Ten electrons with spin and two valleys in a two-dimensional parabolic dot

N = 10 electrons with spin and two valleys have H = Σ½(pᵢ² + rᵢ²) + ΣV(rᵢⱼ) on ℝ², in oscillator units, with V = 2/r for each of 45 pair distances r. E is the ground-state energy.

Bounds are rounded outwards (lower ones down, upper ones up), and the constants in the tangent bound in the safe direction. Gaps come from the printed numbers.

Filling shells gives 4 × 1 + 6 × 2 = 16 for V = 0, of which 15 is internal. Keeping fractions x of the internal kinetic energy and y of the trap leaves 15√(xy).

Tangent: convexity in r² gives 1/r ≥ 3/(2 × 2.9) − r²/(2 × 2.9³). Over 45 pairs that uses 10 × 2/2.9³ ≤ 0.82005 of the trap, so E ≥ 1 + 15√0.17995 + 135/2.9, at least 53.91.

Pairs: give them 0.9 of the kinetic energy and 0.99 of the trap, as 1.8p²/10 + 0.99r²/20 + 2/r each. Its levels are certified to be at least 1.2634 if even and 1.2892 if odd, and the Young diagram [4²,2] allows the most even pairs, (45 + 5)/2 = 25. So E ≥ 1 + 15√(0.1 × 0.01) + 25 × 1.2634 + 20 × 1.2892 ≥ 58.84. Giving them everything, as Hall and Post do, yields 59.02, which is better.

Onsager: centre a countercharge 10 on the centre of mass, ρ = 0, with surface density ∝ √(3.85² − ρ²). In the plane its potential is at least 7.5π(1 − ρ²/29.645)/3.85, and its self-energy is 30π/3.85. Spreading each electron on a sphere of radius 3.85/√30 costs at most √30/3.85. As field energy is positive, ΣV + 0.82577 × ½Σρᵢ² ≥ 2 × (36.720 − 14.227) up to rounding, so E ≥ 1 + 15√0.17423 + 44.986, at least 52.24.

From above, average the C(8, 6) determinants of least quanta at internal frequency Ω. By relative quanta q, with 1/r in units of √(πΩ/2):
q | pairs | ⟨1/r⟩ | product
0 | 555/28 | 1 | 19.821
1 | 285/14 | 1/2 | 10.179
2 | 135/28 | 1/2 | 2.411
The sum is 32.411, so the energy is 1 + 7.5(Ω + 1/Ω) + 81.242√Ω, and Ω = 0.3 gives E ≤ 72.75.

Relative to the shift 72.75 − 16, the gaps are 33% for the tangent, 24% for pairs and 36% for Onsager, so 59.02 ≤ E ≤ 72.75.

For other N:
N | free | tangent point | tangent bound | radius | Onsager | Ω | upper
5 | 6 | 2.35 | 16.16 | 3.2 | 13.63 | 0.34 | 22.00
9 | 14 | 2.8 | 45.08 | 3.75 | 42.88 | 0.32 | 60.77
11 | 18 | 2.95 | 63.36 | 3.95 | 62.39 | 0.29 | 85.59
20 | 44 | 3.6 | 175.57 | 4.75 | 188.80 | 0.27 | 237.52